The magnetization curve of the spin-(3/2, ½) XXZ sawtooth chain with single-ion anisotropy

Each cell n ∈ ℤ has spins aₙ and bₙ of lengths 3/2 and ½ (ħ = 1), and

H = H₀ − h Sᶻ_total, with H₀ = Σₙ [aˣₙbˣₙ + aʸₙbʸₙ + bˣₙaˣₙ₊₁ + bʸₙaʸₙ₊₁ + 2 (aᶻₙbᶻₙ + bᶻₙaᶻₙ₊₁ + aᶻₙaᶻₙ₊₁) + aˣₙaˣₙ₊₁ + aʸₙaʸₙ₊₁ − 0.25 (aᶻₙ)²].

Bound M, the ground state's Sᶻ per cell, for h ≥ 0.

Bounds on energies, M and h are rounded outwards (lower ones down, upper ones up). Widths come from the printed bounds.

Let e(h) be the ground-state energy per cell. At h = 7, the translates of

K = aˣ₁bˣ₁ + aʸ₁bʸ₁ + bˣ₁aˣ₂ + bʸ₁aʸ₂ + 2 aᶻ₁bᶻ₁ + 2 bᶻ₁aᶻ₂ + aˣ₁aˣ₂ + aʸ₁aʸ₂ + 2 aᶻ₁aᶻ₂ − 0.125 (aᶻ₁)² − 0.125 (aᶻ₂)² − 3.5 aᶻ₁ − 3.5 aᶻ₂ − 7 bᶻ₁

add up to H. The lowest sectors of K begin at −9.293 for total Sᶻ = ½ (7 states), −9.3883 for 3/2 (5), −8.8125 for 5/2 (3) and −7.0625 for 7/2 (1). So e(7) ≥ −9.389.

Below, L ≤ e comes in the same way from clusters of up to seven spins, with the best added operator that cancels between translates. These are separate certificates, which are not printed, and L(7) = −8.879 improves on the bound from K. A matrix-product state with ⟨H₀⟩ ≤ ε and magnetization m (both rounded safely) gives e ≤ U = ε − hm, rounded up. Reversing all spins shows that M ≥ 0 for h > 0. A ground state at h is a trial state at h′, so (h′ − h)M ≤ U(h) − L(h′), and the best h′ on each side gives the last column. A cluster certificate proves M = 2 for h > 10.501.

h | ε | m | U | L | proved M
0 | −5.4499 | 0 | −5.4499 | −5.465 | within ±0.43
1 | −5.367 | 0.5 | −5.867 | −5.8736 | 0.402 to 0.502
2 | −5.367 | 0.5 | −6.367 | −6.3735 | 0.4934 to 0.5020
3 | −5.367 | 0.5 | −6.867 | −6.8736 | 0.4967 to 0.5026
4 | −5.367 | 0.5 | −7.367 | −7.3737 | 0.4978 to 0.5039
5 | −5.367 | 0.5 | −7.867 | −7.874 | 0.4983 to 0.5060
6 | −5.367 | 0.5 | −8.367 | −8.3748 | 0.498 to 0.512
7 | −5.367 | 0.5 | −8.867 | −8.879 | 0.49 to 1.28
8 | 0.9737 | 1.3653 | −9.9487 | −10.138 | 1.06 to 1.62
9 | 2.9111 | 1.5934 | −11.4295 | −11.563 | 1.29 to 1.81
10 | 4.8769 | 1.8004 | −13.1271 | −13.23 | 1.56 to 1.94
11 | 6.9375 | 2 | −15.0625 | −15.0625 | 2

The trial energy −5.367 − 0.5h exceeds L(1) by at most 0.0066 and L(7) by at most 0.012, so 0.5 − 0.0066/(h − 1) ≤ M ≤ 0.5 + 0.012/(7 − h) in between. For 2.5 ≤ h ≤ 5.5, this keeps M within 0.495 to 0.508, where 1/2 is 1/4 of saturation. The trial state at h = 1 has, averaged over n, ⟨aᶻₙ⟩ = 0.015, ⟨bᶻₙ⟩ = 0.485, ⟨aˣₙbˣₙ + aʸₙbʸₙ⟩ = −0.093, ⟨bˣₙaˣₙ₊₁ + bʸₙaʸₙ₊₁⟩ = −0.093, ⟨aᶻₙbᶻₙ⟩ = −0.0004, ⟨bᶻₙaᶻₙ₊₁⟩ = −0.0004, ⟨aˣₙaˣₙ₊₁ + aʸₙaʸₙ₊₁⟩ = −0.421, ⟨aᶻₙaᶻₙ₊₁⟩ = −2.111 and ⟨(aᶻₙ)²⟩ = 2.147.

At h = 4, the rows 1 and 7 give (−5.8736 + 7.367)/3 ≤ M ≤ (−7.367 + 8.879)/3 (other rows give the narrower interval in the table above). The interval from these two rows depends on the cluster (a run of sites in the order a₁, b₁, a₂, …) as follows.

best of up to three clusters of each length, by the sum of both L | L(1) | L(7) | M(4) | width, as a part of saturation | time
a₁b₁a₂ | −6.32 | −9.389 | 0.34 to 0.68 | 17% | 0.1 s
a₁…b₂ | −6.289 | −9.387 | 0.35 to 0.68 | 17% | 0.1 s
a₁…a₃ | −5.884 | −8.888 | 0.494 to 0.507 | 0.65% | 0.4 s
a₁…b₃ | −5.8769 | −8.882 | 0.4967 to 0.5050 | 0.42% | 1 s
first table (up to 7 spins) | −5.8736 | −8.879 | 0.4978 to 0.5040 | 0.31% | 5 s

The rounded table can't prove an exactly flat plateau, but it limits how wide one can be. A state of magnetization M has ⟨H₀⟩ ≥ L + hM for every row of the first table. To be a ground state it must lie at or below every trial energy, which is possible only between the fields listed here for chosen values of M.

M | ⟨H₀⟩ ≥ | lowest h | highest h
0 | −5.465 | 0 | (−5.367 + 5.465)/0.5 ≤ 0.20
1/2 | −5.3735 | (−5.3735 + 5.4499)/0.5 ≥ 0.15 | (0.9737 + 5.3735)/(1.3653 − 0.5) ≤ 7.34
1 | −1.879 | (−1.879 + 5.367)/(1 − 0.5) ≥ 6.97 | (0.9737 + 1.879)/(1.3653 − 1) ≤ 7.81